Ground-state bootstrap of a pair of quartic oscillators

On the whole of ℝ², with ħ = 1, H = ½(p_x² + p_y²) + V and
  V = (x² + y²) + 0.5(x⁴ + y⁴) + 2(x² − y²)².
Bound the ground energy E₀ on both sides.

Bounds, including derived ones, are rounded outwards (lower ones down, upper ones up). Widths and growth factors come from the printed numbers, and keep two significant digits.

Expanded, V = 2.5x⁴ − 4x²y² + 2.5y⁴ + x² + y². The ground state is invariant under y → −y, x → −x and (x, y) → (y, x). The partial derivatives of V are
  V_x = 10x³ − 8xy² + 2x
  V_y = −8x²y + 10y³ + 2y
Stationarity, ⟨[H, O]⟩ = 0, gives
  O = xp_x: ⟨p_x²⟩ = 10⟨x⁴⟩ − 8⟨x²y²⟩ + 2⟨x²⟩
So E₀ = ⟨ε⟩, with ε = 7.5x⁴ − 12x²y² + 7.5y⁴ + 2x² + 2y².

Every state has ⟨O†O⟩ ≥ 0, and the ground state also has ⟨O†[H, O]⟩ ≥ 0, as O cannot lower its energy. For O = ∂_x + W, with a polynomial W, these are ⟨P⟩ ≥ 0 and ⟨N⟩ ≥ 0, where
  P = xV_x + W² − W_x, N = ½V_xx − 2WV_x + 0.5|∇W|², and likewise in the other variables.

From below:
  O = ∂_x + 1.6x: P₁ = 10x⁴ − 8x²y² + 4.56x² − 1.6
  O = ∂_y + 1.6y: P₂ = −8x²y² + 10y⁴ + 4.56y² − 1.6
  ε − 0.5P₁ − 0.5P₂ = 2.5x⁴ − 4x²y² + 2.5y⁴ − 0.28x² − 0.28y² + 1.6
This equals 1.5 + vᵀGv, where the positive pivots of G's Gaussian elimination show that it is a sum of squares:
  v = (y², x², 1), G = [2.5, −2, −0.14; −2, 2.5, −0.14; −0.14, −0.14, 0.1], pivots ≈ 2.5, 0.90, 0.022
Hence E₀ ≥ 1.5.

From above:
  O = ∂_x + 3.9x: N₃ = −78x⁴ + 62.4x²y² − 0.6x² − 4y² + 8.605
  O = ∂_y + 3.9y: N₄ = 62.4x²y² − 78y⁴ − 4x² − 0.6y² + 8.605
  −ε − 0.2N₃ − 0.2N₄ = 8.1x⁴ − 12.96x²y² + 8.1y⁴ − 1.08x² − 1.08y² − 3.442
This equals −3.86 + vᵀGv:
  v = (y², x², 1), G = [8.1, −6.48, −0.54; −6.48, 8.1, −0.54; −0.54, −0.54, 0.418], pivots ≈ 8.1, 2.9, 0.058
Hence E₀ ≤ 3.86.

From below:
  O = ∂_x + 1.8x + 1.2x³ − xy²: P₅ = 1.44x⁶ − 2.4x⁴y² + x²y⁴ + 14.32x⁴ − 11.6x²y² + 1.64x² + y² − 1.8
  O = ∂_x + 1.8x + 1.2x³ − 0.8xy²: N₆ = −24x⁶ + 35.2x⁴y² − 12.8x²y⁴ − 34.32x⁴ + 30.4x²y² + 0.32y⁴ + 14.28x² − 5.44y² + 2.62
  O = ∂_y + 1.8y − x²y + 1.2y³: P₇ = x⁴y² − 2.4x²y⁴ + 1.44y⁶ − 11.6x²y² + 14.32y⁴ + x² + 1.64y² − 1.8
  O = ∂_y + 1.8y − 0.8x²y + 1.2y³: N₈ = −12.8x⁴y² + 35.2x²y⁴ − 24y⁶ + 0.32x⁴ + 30.4x²y² − 34.32y⁴ − 5.44x² + 14.28y² + 2.62
  ε − 0.62P₅ − 0.039N₆ − 0.62P₇ − 0.039N₈ = 0.0432x⁶ − 0.0056x⁴y² − 0.0056x²y⁴ + 0.0432y⁶ − 0.0524x⁴ + 0.0128x²y² − 0.0524y⁴ + 0.01844x² + 0.01844y² + 2.02764
This equals 2.02764 + Σ vᵀGv:
  v = (xy², x³, x), G = [0.0144, −0.0128, 0.0034; −0.0128, 0.0432, −0.0262; 0.0034, −0.0262, 0.01844], pivots ≈ 0.014, 0.032, 7.6×10⁻⁴
  v = (y³, x²y, y), G = [0.0432, −0.01, −0.0262; −0.01, 0.02, 0.003; −0.0262, 0.003, 0.01844], pivots ≈ 0.043, 0.018, 0.0020
Hence E₀ ≥ 2.02764.

Give weight 1 to x and y and weight 2 to each momentum. Both conditions, for all O up to a total weight, and stationarity, for products of two such O, form a semidefinite program in the moments. Its least and greatest ⟨H⟩ bound E₀, and its duals are checked exactly. The width between the bounds is relative to the zero-point energy, E₀ − min V ≈ 2.05.

constraints | free moments | lower | upper | width | seconds
⟨V⟩ with position moments only | 3 | 0 | none | — | 0.02
weight 2, without ⟨O†[H, O]⟩ ≥ 0 | 3 | 1.52 | none | — | 0.03
weight 2 (8 operators) | 3 | 1.52 | 3.56 | 1.0 | 0.05
weight 3 (16 operators) | 6 | 2.0418 | 2.109 | 0.033 | 0.1
weight 4 (30 operators) | 10 | 2.047389 | 2.0488 | 6.9×10⁻⁴ | 0.1
weight 5 (50 operators) | 15 | 2.04746817 | 2.0474702 | 9.9×10⁻⁷ | 0.2
weight 6 (80 operators) | 21 | 2.04746840 | 2.04746843 | 1.5×10⁻⁸ | 0.6

Trial states give E₀ ≤ 2.0567 (Hartree product) and E₀ ≤ 2.04746841 (44 oscillator states a variable). The bootstrap's upper bound passes the first at weight 4.

With constraints left out at weight 4, each bound's distance from the opposite end of the best interval, [2.04746840, 2.04746841], grows by the factor in brackets:

restriction | lower | upper
momenta appear in no product | 2.033 (×180) | 3.56 (×1100)
no O above weight 2 mixes variables | 2.0379 (×120) | 2.090 (×32)
⟨O†O⟩ only without momenta | 1.62 (×5400) | 2.20 (×110)
⟨O†[H, O]⟩ ≥ 0 only to weight 3, stationarity kept | 2.0418 (×71) | 2.109 (×46)
⟨O†O⟩ only to weight 3 | 2.0426 (×61) | 2.069 (×16)

The same constraints bound other means. The further columns are uncertified.

mean of | certified at weight 4 | a loose optimum at weight 2, without ⟨O†[H, O]⟩ ≥ 0 | Hartree product state
x² | [0.20930, 0.21004] | 0.3090 | 0.21
x²y² | [0.04897, 0.04929] | 0.095 | 0.043
x⁴ | [0.11987, 0.12001] | 0.09549 | 0.12
p_x² | [1.2249, 1.2262] | 0.81 | 1.23

The loose optimum has ⟨x⁴⟩/⟨x²⟩² = 1.00, as if |x| took a single value, while the true ratio is in [2.717, 2.740]. The variance of x is at least 0.209, so the dipole sum rule makes its polarizability at least 4 × 0.209² ≥ 0.174. The harmonic approximation min V + ½Σω, with min V ≈ 0 and ω ≈ 1.41, 1.41, gives 1.41, which is provably too low.